Heisenberg network of six spins with a uniform cavity mode

With Pauli matrices X, Y, Z, and no cut-off on the quanta, whose energy is the unit,
H = h + a†a + gV(a + a†), g = 0.4,
h = 0.25(X₁ + X₂ + X₃ + X₄ + X₅ + X₆) + 0.25(X₁X₂ + Y₁Y₂ + Z₁Z₂ + X₁X₃ + Y₁Y₃ + Z₁Z₃ + X₂X₃ + Y₂Y₃ + Z₂Z₃ + X₂X₆ + Y₂Y₆ + Z₂Z₆ + X₃X₄ + Y₃Y₄ + Z₃Z₄ + X₃X₅ + Y₃Y₅ + Z₃Z₅ + X₄X₅ + Y₄Y₅ + Z₄Z₅ + X₅X₆ + Y₅Y₆ + Z₅Z₆),
V = Z₁ + Z₂ + Z₃ + Z₄ + Z₅ + Z₆.
Enclose the lowest energy E.

Bounds are rounded outwards (lower ones down, upper ones up). Gaps come from the printed numbers.

h has the lowest level −2.643. With |A|² = A†A, dropping |a + gV|² leaves h − 0.16V² ≥ −3.878, where
V² = 6 + 2(Z₁Z₂ + Z₁Z₃ + Z₁Z₄ + Z₁Z₅ + Z₁Z₆ + Z₂Z₃ + Z₂Z₄ + Z₂Z₅ + Z₂Z₆ + Z₃Z₄ + Z₃Z₅ + Z₃Z₆ + Z₄Z₅ + Z₄Z₆ + Z₅Z₆).
The bound ignores the commutators
C = [h, V] = −0.5i(Y₁ + Y₂ + Y₃ + Y₄ + Y₅ + Y₆),
D = [V, C] = −X₁ − X₂ − X₃ − X₄ − X₅ − X₆,
C†C = 1.5 + 0.5(Y₁Y₂ + Y₁Y₃ + Y₁Y₄ + Y₁Y₅ + Y₁Y₆ + Y₂Y₃ + Y₂Y₄ + Y₂Y₅ + Y₂Y₆ + Y₃Y₄ + Y₃Y₅ + Y₃Y₆ + Y₄Y₅ + Y₄Y₆ + Y₅Y₆).

Eigenstates have ⟨[H, Va]⟩ = ⟨(C − V)a − gV²⟩ = 0. Adding cg times this and its adjoint turns the square into |a + g(1 − c)V − gcC|², and leaves h − g²[(1 + c²)V² − c(1 − c)D + c²C†C]. Its lowest level, a lower bound on E for any c, is at least −3.877 at c = 0.01, −3.877 at 0.02 and −3.879 at 0.03 (near the best of eleven values tried, 30 ms in all). For c = 0.01 the operator is
h − 0.160016V² + 0.001584D − 0.000016C†C = −0.96012 + 0.248416(X₁ + X₂ + X₃ + X₄ + X₅ + X₆) + 0.25(X₁X₂ + X₁X₃ + X₂X₃ + X₂X₆ + X₃X₄ + X₃X₅ + X₄X₅ + X₅X₆) + 0.249992(Y₁Y₂ + Y₁Y₃ + Y₂Y₃ + Y₂Y₆ + Y₃Y₄ + Y₃Y₅ + Y₄Y₅ + Y₅Y₆) − 0.070032(Z₁Z₂ + Z₁Z₃ + Z₂Z₃ + Z₂Z₆ + Z₃Z₄ + Z₃Z₅ + Z₄Z₅ + Z₅Z₆) − 0.000008(Y₁Y₄ + Y₁Y₅ + Y₁Y₆ + Y₂Y₄ + Y₂Y₅ + Y₃Y₆ + Y₄Y₆) − 0.320032(Z₁Z₄ + Z₁Z₅ + Z₁Z₆ + Z₂Z₄ + Z₂Z₅ + Z₃Z₆ + Z₄Z₆).

The adiabatic bound works with the coordinate q = (a + a†)/2 instead. The zero-point energy of an oscillator of frequency κ gives a†a ≥ (1 − κ²)q² − (1 − κ)/2, and what is left can be minimized at each q. The lowest level of h + 0.8qV is concave in q, so it lies above its chords, and its slope is at most 4.8 in size. At q = 0, ±0.4, …, ±2.8 it is at least −2.643, −2.955, −3.517, −4.62, −5.869, −7.717, −9.618, −11.524. With κ = 0.05 the worst piece is 1.788 − 4.7525q + 0.9975q² − 0.475, at q ≈ 2.382, so E ≥ −4.348. A finer and wider grid gives −4.347 at κ = 0.05, and a coherent state at q = 2.4 gives E ≤ −3.857.

Ritz gives −2.862 with 1 quantum, −2.939 with 2, −3.124 with 4, −3.616 with 8 and −3.86065 with 16. From below, E ≥ x if every 64×64 pivot Fₙ = h + n − x − (n + 1)g²VFₙ₊₁⁻¹V is positive, where a completed square shows Fₙ ≥ n/2 for large n. With that and Ritz at 33 quanta, E is in [−3.8613436, −3.8613435] (0.2 s). Relative to the shift from h's level (≈ 1.22) the gaps are 1.4% (square), 1.3% (commutator) and 40% (adiabatic).

uncertified means | h | V² | D | C†C
lowest level at c = 0 | 1.76 | 35.26 | 0.94 | 1.47
at c = 0.01 | 1.77 | 35.27 | 0.94 | 1.47
Ritz state, with ⟨a†a⟩ ≈ 5.7 | 1.80 | 35.43 | 0.81 | 1.50

As g varies, with the lower bounds on the left:
g | square | commutator (c) | adiabatic (κ) | E | coherent state
0.1 | −2.663 | −2.661 (0.2) | −2.683 (0.92) | [−2.657, −2.656] | −2.642
0.2 | −2.729 | −2.721 (0.2) | −2.805 (0.75) | [−2.702, −2.701] | −2.642
0.3 | −2.854 | −2.838 (0.2) | −3.003 (0.5) | [−2.796, −2.795] | −2.675
0.4 | −3.878 | −3.877 (0.01) | −4.347 (0.05) | [−3.862, −3.861] | −3.857
0.6 | −11.013 | −11.012 (0.01) | −11.504 (0) | [−11.005, −11.004] | −10.994
0.8 | −21.070 | −21.070 (0) | −21.565 (0) | [−21.065, −21.064] | −21.062